Two-dimensional H⁻ with a screening length of 1.5: a lower bound from the local energy, built term by term

Electrons 1 and 2 move in the xy plane around a fixed nucleus of charge 1. Their distances from it are a and b, and from each other u, and ∇ acts on the coordinates of both. A plasma screens each interaction over a length of 1.5. E is the ground-state energy. In atomic units
  H = −∇²/2 + V, with V = −exp(−2a/3)/a − exp(−2b/3)/b + exp(−2u/3)/u.
A large variational calculation gives E ≈ −1.64626 (computed). The task is to prove a lower bound without a basis set.

For x ≥ 0, 1 − 2x/(2 + x) ≤ exp(−x) ≤ 1 − 12x/(12 + 6x + x²). So for lower bounds V may be replaced by the smaller, rational
  V = −1/a − 1/b + 1/u + 18/(27 + 9a + a²) + 18/(27 + 9b + b²) − 2/(3 + u).
The configurations are |a − b| ≤ u ≤ a + b. The cosines of the triangle's angles at 1, 2 and the nucleus are c₁ = (a² + u² − b²)/(2au), c₂ = (b² + u² − a²)/(2bu) and c = (a² + b² − u²)/(2ab). The lowest state is unique and has no nodes, so it is a function of a, b and u that is symmetric in a and b. With Δ = ∇²,
  |∇a|² = 1, |∇b|² = 1, |∇u|² = 2, ∇a·∇b = 0, ∇a·∇u = c₁, ∇b·∇u = c₂, Δa = 1/a, Δb = 1/b, Δu = 2/u.

The local energy of φ = exp(−S) is
  W = Hφ/φ = V + ΔS/2 − |∇S|²/2.
For any state ψ of this form, integration by parts gives ⟨ψ|H − W|ψ⟩ = ∫|∇ψ − ψ∇φ/φ|²/2 ≥ 0, so E ≥ inf W (Barta's inequality). Here S must be finite inside the region. It may have cusps, but no kink across a surface, which would add a delta function to W. W is concave in the coefficients of S, so optimizing them is a convex problem with one constraint for each configuration, and only a few constraints are active. Adding a multiple of f to S changes W at the rate Δf/2 − ∇S·∇f. It can raise the best bound by at most its coefficient times the sum of these rates, weighted by the active constraints' Lagrange multipliers. Limits are for ε → 0⁺. Where W diverges, the constraint is that its leading coefficient is not negative, and the rates are those of that coefficient. The rates use the printed coefficients. Multipliers and optimized values are only computed. The multipliers add up to 1, apart from those where W diverges, and negligible ones are left out. “Proved” means that W ≥ the bound, with its denominators cleared, was verified rigorously for all configurations by Bernstein subdivision. Proved bounds are rounded down, and the gaps and their percentages come from the bounds and E as printed.

Start with S = α(a + b) + βu, for which
  W = (α − 2)/(2a) + (α − 2)/(2b) + (β + 1)/u − α² − β² − αβc₁ − αβc₂ + 18/(27 + 9a + a²) + 18/(27 + 9b + b²) − 2/(3 + u).
With β = 0.01 and α = 2, E ≥ −4.1 is proved, which leaves a gap of 2.5 to the computed E.
At the optimum, the active constraints are:
  (1) a = 304, b = 304, u = 7 (1° apart as seen from the nucleus): multiplier 0.98
  (2) a = 150, b = 150, u = 300 (in line on opposite sides of the nucleus): multiplier 0.02
  (3) a = 1 + ε, b = ε, u = 1 (electron 2 at the nucleus, in line on the same side of the nucleus): εW → α/2 − 1, multiplier 8
Constraint (1) lies on a = b, where
  W = −β²(4b² − u²)/(4b²) + (α − 2)/b + (β + 1)/u + 36/(27 + 9b + b²) − 2/(3 + u) − (α + 0.5βu/b)².

Each new term comes from a scan of simple ones, with constants sized from the variational wave function. Every candidate in turn is added, with all the coefficients roughly optimized, and one is picked by how much of the gap it closes, with a penalty for a long Δf. The other candidates shown are sampled afterwards, favouring those that gain, but leaving out any that beat it or nearly tie. Pairs of the candidates shown are tried too, though some may be skipped. A pair is kept only if it looks clearly better than those tried that include the term picked and have no tiny coefficient. The search also tries dropping a term that it added earlier, or changing any constant in it. These tries are reported only when they are adopted.

Round 1. About 100 candidates are tried for a term γf, including these:
  f = b²/(a + u) + a²/(b + u), Δf = 4/(a + u) − b²/(a(a + u)²) − 2b²/(u(a + u)²) − 4bc₂/(a + u)² + 2b²(3 + 2c₁)/(a + u)³ + 4/(b + u) − a²/(b(b + u)²) − 2a²/(u(b + u)²) − 4ac₁/(b + u)² + 2a²(3 + 2c₂)/(b + u)³.
  f = au/(a + b + u) + bu/(a + b + u), Δf = (2a³b − 2a³u + 4a²b² − 2a²bu + 2a²u² + 2ab³ − 2ab²u + au³ − 2b³u + 2b²u² + bu³)/(abu(a + b + u)²).
  f = (a − u)²/(1 + a + u)³ + (b − u)²/(1 + b + u)³.
  f = ln(3 + (a − u)²) + ln(3 + (b − u)²).
  f = ln(3 + a) + ln(3 + b), Δf = 1/(a(3 + a)) − 1/(3 + a)² + 1/(b(3 + b)) − 1/(3 + b)².
  f = ln(10 + a² + u²) + ln(10 + b² + u²), Δf = 12/(10 + a² + u²) − 4a²/(10 + a² + u²)² − 8u²/(10 + a² + u²)² − 8auc₁/(10 + a² + u²)² + 12/(10 + b² + u²) − 4b²/(10 + b² + u²)² − 8u²/(10 + b² + u²)² − 8buc₂/(10 + b² + u²)².
  f = au/(a + u) + bu/(b + u).
With all the coefficients optimized again:
  f | rates at (1), (2), (3) | weighted sum | best γ | bound
  b²/(a + u) + a²/(b + u) | −4.1, −1.3, −0.5 | −8.0 | −0.18 | −3.22
  au/(a + b + u) + bu/(a + b + u) | 0.071, −2.0, 0.13 | 1.1 | 1.1 | −4.00
  (a − u)²/(1 + a + u)³ + (b − u)²/(1 + b + u)³ | 0.000028, 0.0000066, −0.22 | −1.8 | no gain (meaning under about 1% of what is left to gain)
  ln(3 + (a − u)²) + ln(3 + (b − u)²) | −0.028, −0.054, −0.25 | −2.0 | no gain
  ln(3 + a) + ln(3 + b) | −0.013, −0.026, 0.17 | 1.3 | 6.6 | −2.38
  ln(10 + a² + u²) + ln(10 + b² + u²) | −0.026, −0.054, 0 | −0.027 | no gain
  au/(a + u) + bu/(b + u) | 0.13, −2.7, 0.5 | 4.1 | 0.48 | −3.40
Keep ln(3 + a) + ln(3 + b), so that S = α(a + b) + βu + γ(ln(3 + a) + ln(3 + b)).
With γ = 7, β = −0.05 and α = −0.25, E ≥ −2.39 is proved, which leaves a gap of 0.74.
At the optimum, the active constraints are:
  (1) a = 1.49, b = 0.14, u = 1.35 (in line on the same side of the nucleus): multiplier 0.63
  (2) a = 0.84, b = 0.26, u = 1.1 (in line on opposite sides of the nucleus): multiplier 0.37
Constraint (1) lies on a = b + ℓ, u = ℓ for some ℓ, where
  W = (α − 2)/(2b) + (β + 1)/ℓ + 18/(27 + 9b + 9ℓ + b² + 2bℓ + ℓ²) + 18/(27 + 9b + b²) + γ/(2b(3 + b)) − γ/(2(3 + b)²) + γ/(2(3 + b + ℓ)(b + ℓ)) − γ/(2(3 + b + ℓ)²) − 2/(3 + ℓ) + (α − 2)/(2(b + ℓ)) − (α + β + γ/(3 + b + ℓ))²/2 − (α − β + γ/(3 + b))²/2.

Round 2. About 100 candidates are tried for a term δf, including these:
  f = ln(0.3 + a) + ln(0.3 + b), Δf = 1/(a(0.3 + a)) − 1/(0.3 + a)² + 1/(b(0.3 + b)) − 1/(0.3 + b)².
  f = ln(5 + a − b + u) + ln(5 − a + b + u), Δf = 1/(a(5 + a − b + u)) − 1/(b(5 + a − b + u)) + 2/(u(5 + a − b + u)) − 2(2 + c₁ − c₂)/(5 + a − b + u)² − 1/(a(5 − a + b + u)) + 1/(b(5 − a + b + u)) + 2/(u(5 − a + b + u)) − 2(2 − c₁ + c₂)/(5 − a + b + u)².
  f = b²/(2 + a + u)² + a²/(2 + b + u)².
  f = b²/(1 + a + u)² + a²/(1 + b + u)².
  f = ln(2 + a − b + u) + ln(2 − a + b + u), Δf = 1/(a(2 + a − b + u)) − 1/(b(2 + a − b + u)) + 2/(u(2 + a − b + u)) − 2(2 + c₁ − c₂)/(2 + a − b + u)² − 1/(a(2 − a + b + u)) + 1/(b(2 − a + b + u)) + 2/(u(2 − a + b + u)) − 2(2 − c₁ + c₂)/(2 − a + b + u)².
With all the coefficients optimized again:
  f | rates at (1), (2) | weighted sum | best δ | bound
  ln(0.3 + a) + ln(0.3 + b) | 0.25, −2.7 | −0.84 | −0.090 | −2.33
  ln(5 + a − b + u) + ln(5 − a + b + u) | 0.60, −0.89 | 0.049 | 1.2 | −2.35
  b²/(2 + a + u)² + a²/(2 + b + u)² | −0.49, 0.095 | −0.27 | −1.6 | −2.17
  b²/(1 + a + u)² + a²/(1 + b + u)² | −1.3, 0.35 | −0.69 | −0.55 | −2.22
  ln(2 + a − b + u) + ln(2 − a + b + u) | 1.6, −2.0 | 0.27 | 0.34 | −2.32
Keep b²/(2 + a + u)² + a²/(2 + b + u)², so that S = α(a + b) + βu + γ(ln(3 + a) + ln(3 + b)) + δ(b²/(2 + a + u)² + a²/(2 + b + u)²).
With δ = −1.6, γ = 5, β = −0.2 and α = 0.35, E ≥ −2.18 is proved, which leaves a gap of 0.53.

So far, S = 0.35(a + b) − 0.2u + 5(ln(3 + a) + ln(3 + b)) − 1.6(b²/(2 + a + u)² + a²/(2 + b + u)²)
gives E ≥ −2.18. The gap is 22% of the first one.

The search went further. Those steps are left out, as each gained little or was not proved, but they did lead to a better bound. The best one proved is E ≥ −2.12, which leaves a gap of 0.47, and comes from
  S = 0.47(a + b) − 0.4u + 5(ln(3 + a) + ln(3 + b)) − 1.4(b²/(2 + a + u)² + a²/(2 + b + u)²) + 0.1u²/(a + b).